Two-electron density-matrix bounds for triplet CoP, (12e, 9o)

The bond length is set to 1.99 Å. H is the Coulomb Hamiltonian of 12 electrons in the 9 natural orbitals of a ³B₁ CASSCF/cc-pVDZ solution, with 15 inner orbitals (9 a₁, 3 b₁, 3 b₂) kept full. This finite model is defined by its integrals in double precision, and its lower bounds say nothing about the continuum.

Orbitals (C2v labels; main atomic weights):
1 (a₁): Co 3dδ
2 (a₁): σ; P 3p 60%, Co 4s 35%
3 (b₂): π; P 3p 55%, Co 3d 43%
4 (a₁): σ on Co; Co 3d 85%, P 3p 10%
5 (b₁): π; Co 3d 66%, P 3p 33%
6 (b₂): π*; Co 3d 57%, P 3p 41%
7 (a₂): Co 3dδ
8 (b₁): π*; P 3p 62%, Co 3d 34%
9 (a₁): σ*; Co 4s 57%, P 3p 26%

The determinant Φ with occupations |222221100⟩ and unpaired spins up lies at −1721.8891 hartree. E is H's lowest triplet eigenvalue, in millihartree (mEh) from there, and −E will be called the correlation energy. How closely does each positivity condition bound E, and what does it forbid?

Energy bounds are rounded outwards (lower ones down, upper ones up). The gaps and percentages that follow come from the printed numbers, and are rounded down where marked ≥.

⟨H⟩ is linear in the one- and two-electron density matrices (the moments), so its minimum under conditions that every state obeys is a lower bound, here certified in interval arithmetic. The minimizing moments are called the optimum. With annihilators a, occupations n = a†a and their total N, ⟨B†B⟩ ≥ 0 for any linear combination B of monomials aa (D), a†a† (Q) or a†a (G). For aaa (T1) or a†aa (T2), the three-electron terms cancel in ⟨B†B + BB†⟩ ≥ 0. With S_z = S = 1, the sum rules are ⟨X(N↑ − 7)⟩ = ⟨X(N↓ − 5)⟩ = ⟨XS₊⟩ = 0 for X = 1 or a†a. They fix 21 ↑↑, 35 ↑↓ and 10 ↓↓ electron pairs, and 1, 8 and 6 hole pairs. The 1,279 distinct moments fill blocks of these sizes.
operators | A₁ | A₂ | B₁ | B₂
D, Q, ΔS_z = 0 | 25 | 16 | 20 | 20
D, Q, ΔS_z = ±1 | 8 | 8 | 10 | 10
G, ΔS_z = 0 | 50 | 32 | 40 | 40
G, ΔS_z = ±1 | 25 | 16 | 20 | 20
T1, ΔS_z = ±1/2 | 80 | 80 | 82 | 82
T1, ΔS_z = ±3/2 | 16 | 24 | 22 | 22
T2, ΔS_z = ±1/2 | 276 | 249 | 264 | 264
T2, ΔS_z = ±3/2 | 80 | 80 | 82 | 82

H couples Φ by V = 211 mEh to a function with occupations |222201120⟩ that lies Δ = 323 above it, so those two alone reach about Δ/2 − √(V² + Δ²/4) = −104. Full CI (858 ³B₁ functions) gives a state Ψ with the leading weights |222221100⟩ 0.696, |222201120⟩ 0.074, |222211110⟩ 0.061, |221212110⟩ 0.037, |221122101⟩ 0.025, |222111111⟩ 0.021 and occupations 1.988, 1.963, 1.889, 1.886, 1.660, 1.097, 1.016, 0.356, 0.144. Another triplet lies only about 6.5 mEh higher, so an optimum may resemble a mixture of states more than Ψ. Ψ proves E ≤ −221.37 and is numerically exact, so a lower bound's gap to that is its own slack. Among cheaper upper bounds, CISD (110 functions) gives −184, CISDT (400 functions) gives −196 and CISDTQ (723 functions) gives −217.9, with excitations counted by orbital occupations.

In the ladder, Pauli caps each spin orbital at one electron. An eigenvalue is the least value of a condition's mean square over B with coefficients of norm 1, and the last column has those below −10⁻⁵ of the next two conditions, at each optimum.
conditions | E ≥ | gap | gap over −E | seconds | eigenvalues
D | −10367 | 10145.63 | 4583% | 1.0 | Q −4.8, G −26
D+Pauli | −9794 | 9572.63 | 4324% | 0.9 | Q −1.0, G −9.0
DQ | −1803 | 1581.63 | 714% | 0.9 | G −1.7, T1 −0.50
DG | −315.5 | 94.13 | 43% | 1.1 | Q −0.33, T1 −0.28
DQG | −262.0 | 40.63 | 18% | 1.4 | T1 −0.060, T2 −0.13
DQG+T1 | −252.4 | 31.03 | 14% | 2.4 | T2 −0.054
DQG+T2 | −228.90 | 7.53 | 3.4% | 19 | T1 −0.0077
DQG+T1+T2 | −228.84 | 7.47 | 3.4% | 22 | –

D alone lets orbital 3 [π] hold 3.76 electrons, and Pauli closes 5.6% of the D gap.

The D+Pauli optimum violates Q, for example on orbitals 5 [π] and 8 [π*]. For B = a†₅↓a†₈↓, B†B = (1−n₅↓)(1−n₈↓) = 1 − n₅↓ − n₈↓ + n₅↓n₈↓ has the mean 0.055 in Ψ, but −0.820 in that optimum. In all, Q closes 83% of the D+Pauli gap. Imposing this inequality alone gains next to nothing. All of Q on these 2 orbitals gives E ≥ −9343, or 5.6% of the gain from Q.

The DQ optimum violates G, for example on orbitals 3, 5 [π] and 6, 8 [π*]. Take B₁ = a†₈↑a₆↓ and B₂ = a†₅↑a₃↓.
rounded mean of | Ψ | DQ
B₁†B₁ = n₆↓(1−n₈↑) = n₆↓ − n₆↓n₈↑ | 0.043 | −0.067
B₂†B₂ = n₃↓(1−n₅↑) = n₃↓ − n₃↓n₅↑ | 0.095 | −0.103
B₁†B₂ = a†₆↓a₈↑a†₅↑a₃↓ = a†₅↑a†₆↓a₈↑a₃↓ | −0.036 | 0.326
The last column's −0.103 for B₂ is already impossible, and the cross term makes it worse. For B = B₁ − B₂, ⟨B†B⟩ = −0.067 − 0.103 − 2×0.326 = −0.822, against 0.210 in Ψ. In all, G closes 97% of the DQ gap. Imposing this 2×2 block alone gains next to nothing. All of G on these 4 orbitals gives E ≥ −1783, or 1.3% of the gain from G.

The DG optimum violates Q, for example on orbital 7 [Co 3dδ]. For B = a†₇↑a†₇↓, B†B = (1−n₇↑)(1−n₇↓) = 1 − n₇↑ − n₇↓ + n₇↑n₇↓ has the rounded mean 0.000 in Ψ, but −0.074 in that optimum. In all, Q closes 57% of the DG gap. Imposing this inequality alone gives E ≥ −314.3, or 2.2% of the gain from Q.

The DQG optimum violates T1, for example on orbitals 1 [Co 3dδ], 3 [π], 6 [π*], 7 [Co 3dδ] and 8 [π*]. Take B₁ = a₇↓a₃↓a₁↓ and B₂ = a₈↓a₆↓a₃↓ (braces are anticommutators).
rounded mean of | Ψ | DQG
{B₁†, B₁} = n₁↓n₃↓n₇↓ + (1−n₁↓)(1−n₃↓)(1−n₇↓) = 1 − n₁↓ − n₃↓ − n₇↓ + n₁↓n₃↓ + n₁↓n₇↓ + n₃↓n₇↓ | 0.043 | 0.024
{B₂†, B₂} = n₃↓n₆↓n₈↓ + (1−n₃↓)(1−n₆↓)(1−n₈↓) | 0.003 | 0.014
{B₁†, B₂} = −[n₃↓ + (1−n₃↓)]a†₁↓a†₇↓a₈↓a₆↓ = −a†₁↓a†₇↓a₈↓a₆↓ | 0.001 | −0.059
In the last column the cross term's size exceeds the Cauchy–Schwarz limit √(0.024×0.014) = 0.018. For B = B₁ + B₂, ⟨B†B + BB†⟩ = 0.024 + 0.014 − 2×0.059 = −0.080, against 0.048 in Ψ. In all, T1 closes 24% of the DQG gap. Imposing this 2×2 block alone gives E ≥ −261.8, or 2.1% of the gain from T1. All of T1 on these 5 orbitals gives E ≥ −261.5, or 5.2% of that gain.

The DQG optimum violates T2, for example on orbitals 1 [Co 3dδ], 6 [π*] and 7 [Co 3dδ]. For B = a†₆↑a₇↓a₁↓, {B†, B} = n₁↓(1−n₆↑)n₇↓ + (1−n₁↓)n₆↑(1−n₇↓) = n₆↑ − n₁↓n₆↑ + n₁↓n₇↓ − n₆↑n₇↓ has the mean 0.005 in Ψ, but −0.015 in that optimum. In all, T2 closes 81% of the DQG gap. Imposing this inequality alone gains next to nothing. All of T2 on these 3 orbitals gains next to nothing.

The DQG+T1 optimum violates T2, for example on orbitals 1 [Co 3dδ], 3 [π], 6 [π*] and 7 [Co 3dδ]. Take B₁ = a†₃↑a₇↓a₁↓ and B₂ = a†₆↑a₇↓a₁↓.
rounded mean of | Ψ | DQG+T1
{B₁†, B₁} = n₁↓(1−n₃↑)n₇↓ + (1−n₁↓)n₃↑(1−n₇↓) = n₃↑ − n₁↓n₃↑ + n₁↓n₇↓ − n₃↑n₇↓ | 0.003 | 0.005
{B₂†, B₂} = n₁↓(1−n₆↑)n₇↓ + (1−n₁↓)n₆↑(1−n₇↓) | 0.005 | 0.002
{B₁†, B₂} = −[n₁↓n₇↓ − (1−n₁↓)(1−n₇↓)]a†₆↑a₃↑ = (1 − n₁↓ − n₇↓)a†₆↑a₃↑ | 0.000 | 0.015
In the last column the cross term's size exceeds the Cauchy–Schwarz limit √(0.005×0.002) = 0.003. For B = B₁ − B₂, ⟨B†B + BB†⟩ = 0.005 + 0.002 − 2×0.015 = −0.023, against 0.008 in Ψ. In all, T2 closes 76% of the DQG+T1 gap. Imposing this 2×2 block alone gains next to nothing. All of T2 on these 4 orbitals gains next to nothing.

The optima's moments, here and above, are uncertified. In this selection, n with no arrow counts both spins, and S is an orbital's spin.
rounded mean of | Ψ | DQG+T1+T2 | DQG+T1 | DQG | DQ
n₁ | 1.988 | 1.918 | 1.792 | 1.710 | 1.833
n₂ | 1.963 | 1.944 | 1.898 | 1.899 | 1.440
n₃ | 1.889 | 1.820 | 1.777 | 1.783 | 1.336
n₄ | 1.886 | 1.859 | 1.823 | 1.800 | 1.199
n₅ | 1.660 | 1.667 | 1.688 | 1.694 | 1.202
n₆ | 1.097 | 1.061 | 1.066 | 1.069 | 1.397
n₇ | 1.016 | 1.088 | 1.189 | 1.262 | 1.295
n₈ | 0.356 | 0.486 | 0.587 | 0.603 | 1.052
n₉ | 0.144 | 0.158 | 0.180 | 0.179 | 1.247
a†₈↑a†₈↓a₅↓a₅↑ | −0.257 | −0.229 | −0.220 | −0.219 | −0.044
a†₉↑a†₉↓a₂↓a₂↑ | −0.108 | −0.112 | −0.151 | −0.162 | −0.058
a†₉↑a†₉↓a₄↓a₄↑ | −0.078 | −0.085 | −0.121 | −0.130 | −0.080
S₆·S₇ | 0.208 | 0.159 | 0.133 | 0.124 | −0.019
S₄·S₉ | −0.048 | −0.046 | −0.043 | −0.042 | 0.045

So −228.84 ≤ E ≤ −221.37. CISD provably holds at least 184/262.0 ≥ 70.2% of the correlation energy by DQG, and 184/228.84 ≥ 80.4% by DQG+T1+T2.